Casimir bounds for Mn₅ as an edge-capped square

Sites 1, 2, 5 are Mn²⁺ (s = 5/2); sites 3, 4 are Mn³⁺ (s = 2). H = Σ J Sᵢ·Sⱼ over 6 bonds (model values, cm⁻¹):
J = 10 on 1–4, 2–3, 3–4
J = 6 on 1–2
J = 1 on 1–5, 2–5
Bound E₀, the lowest of its 5400 energies, by splitting H into solvable pieces.

Bounds are rounded outwards (lower ones down, upper ones up). Gaps, the slack and its shares come from the printed numbers.

If H is a sum of pieces, E₀ is at least the sum of their lowest eigenvalues. S(A) sums the spins on the sites A, so S(A)² = Σ s(s+1) + 2Σ Sᵢ·Sⱼ. Two such spins of sizes a and b, coupled to c (written a ⊗ b → c), have S(A)·S(B) = [c(c+1) − a(a+1) − b(b+1)]/2. Images are under (1 2)(3 4).

Minimizing each bond, E₀ ≥ −6×(5/2)×(5/2 + 1) − 2×10×2×(5/2 + 1) − 2×(5/2)×(5/2 + 1) − 10×2×(2 + 1) = −270. That would need S₁·S(2,4,5) = −2×8.75 − 7 = −24.5, below its minimum −20.

A star is a site with some of its neighbours. A linear program shares the couplings among stars:
  S₁·S(2,4,5) ≥ −(5/2)×(7 + 1) = −20; likewise S₂·S(1,3,5)
  2 S₁·S(2,4) ≥ −2×(5/2)×(9/2 + 1) = −27.5; likewise S₂·S(1,3)
  5 S₃·S(2,4) ≥ −5×2×(9/2 + 1) = −55; likewise S₄·S(1,3)
  2 S₁·S₄ ≥ −2×2×(5/2 + 1) = −14; likewise S₂·S₃
Pairs in several pieces get their full J: 2×2 + 2×1 = 6 on 1–2; 5 + 2×2 + 1 = 10 on 1–4; 2×5 = 10 on 3–4 (and pairs equivalent by symmetry). So E₀ ≥ −2×20 − 2×27.5 − 2×55 − 2×14 = −233. No weights do better: ⟨Sᵢ·Sⱼ⟩ = −6.75 on 1–2; −7 on 1–4, 2–3; −6.25 on 1–5, 2–5; −4 on 3–4 obeys all such inequalities at this energy. But it makes S(1,2,5)² = 26.25 + 2×(−6.75 − 2×6.25) = −12.25, below its minimum 0.75.

Adding triangles:
  2.5 S₁·S(2,4) ≥ −2.5×(5/2)×(9/2 + 1) = −34.375; likewise S₂·S(1,3)
  0.5 S(1,2,5)² ≥ 0.5×(1/2)×(3/2) = 0.375
  5 S₃·S(2,4) ≥ −5×2×(9/2 + 1) = −55; likewise S₄·S(1,3)
  2.5 S₁·S₄ ≥ −2.5×2×(5/2 + 1) = −17.5; likewise S₂·S₃
Pairs in several pieces get their full J: 2×2.5 + 1 = 6 on 1–2; 5 + 2×2.5 = 10 on 1–4; 2×5 = 10 on 3–4 (and pairs equivalent by symmetry). Subtract the squares' s(s+1) terms, 1.5×8.75 = 13.125. So E₀ ≥ −2×34.375 + 0.375 − 2×55 − 2×17.5 − 13.125 = −226.5. Bicliques such as S(1,3)·S(2,4) gain nothing.

S(A)², S(B)² and S(A)·S(B) commute, so mixed pieces are solvable too, bonded or not:
  (2/3) S₅·S(1,2,3,4) + 3 S(1,2,3,4)² is least at 5/2 ⊗ 0 → 5/2: (2/3)×0 + 3×0 = 0
  −(2/3) S₃·S(1,5) + (1/6) S(1,5)² is least at 2 ⊗ 4 → 6: −(2/3)×8 + (1/6)×20 = −2 [2 images]
  2 S₃·S(2,4) − (8/3) S(2,4)² is least at 2 ⊗ 9/2 → 5/2: 2×(−11) − (8/3)×(99/4) = −88 [2 images]
  2 S₁·S₄ ≥ −2×2×(5/2 + 1) = −14; likewise S₂·S₃
Pairs in several pieces get their full J: 6 − 2/3 − 16/3 = 0 on 1–3; 6 + 2×2 = 10 on 1–4, 3–4; 2/3 + 1/3 = 1 on 1–5; 2/3 − 2/3 = 0 on 3–5 (and pairs equivalent by symmetry). Subtract the squares' s(s+1) terms, (4/3)×(35/4) + (2/3)×6 = 47/3. So E₀ ≥ −2×2 − 2×88 − 2×14 − 47/3 = −671/3.

Any state's mean energy bounds E₀ from above. A collinear state with 2, 4 down frustrates 1–5 and gives −2×50 − 40 − 37.5 − 6.25 + 6.25 = −177.5. In a coupled state Sᵢ acts as gᵢS(A) (projection theorem), with g = 1 at first. Joining A to B adds the energy K times the product S(A)·S(B), where K = Σ J gᵢgⱼ over the bonds between them:
  Align S(1,3) to 9/2: g = 4/9 for s = 2 and 5/9 for s = 5/2.
  Align S(2,4) to 9/2: g = 4/9 for s = 2 and 5/9 for s = 5/2.
  S(1,3) with S(2,4), 9/2 ⊗ 9/2 → 0: product (0 − 24.75 − 24.75)/2 = −24.75, K = 6×(5/9)×(5/9) + 2×10×(4/9)×(5/9) + 10×(4/9)×(4/9) = 710/81, energy −3905/18.
So E₀ ≤ −3905/18, with S = 5/2 carried by S₅.

method | certified E₀ | relative gap to −217.40
6 bonds | ≥ −270.00 | 24%
+ 11 stars | ≥ −233.00 | 7.2%
+ 1 triangle | ≥ −226.50 | 4.2%
+ 1 biclique | ≥ −226.50 | 4.2%
7 pieces as above | ≥ −223.67 | 2.9%
SDP, ⟨O†O⟩ ≥ 0 for O linear in the spins (6 moments, <0.1 s) | ≥ −257.93 | 19%
SDP, O quadratic (37 moments, <0.1 s) | ≥ −217.51 | 0.051%
collinear | ≤ −177.50 | 18%
coupled | ≤ −216.94 | 0.21%
diagonalization (blocks ≤ 95, <0.1 s) | −217.41 to −217.40 | 0

Uncertified ⟨Sᵢ·Sⱼ⟩, averaged over images, in the ground state (coupled state in brackets): −7.47 (−7.64) on 1–2, −6.26 (−6.11) on 1–4, −0.15 (0.00) on 1–5, −4.72 (−4.89) on 3–4. The last split's slack, −217.4 + 223.67 = 6.27, divides among its pieces by how far their means in that state (from unrounded correlations) exceed their minima:
piece | mean | minimum | share with images
2 S₁·S₄ | −12.51 | −14 | 48%
−(2/3) S₃·S(1,5) + (1/6) S(1,5)² | −0.55 | −2 | 46%
2 S₃·S(2,4) − (8/3) S(2,4)² | −87.81 | −88 | 6%
(2/3) S₅·S(1,2,3,4) + 3 S(1,2,3,4)² | 0.017 | 0 | <0.5%

Diagonalization finds S = 5/2 for the ground state. It puts other total spins, led by 3/2, above −211.61, so at least 5.79 cm⁻¹ higher.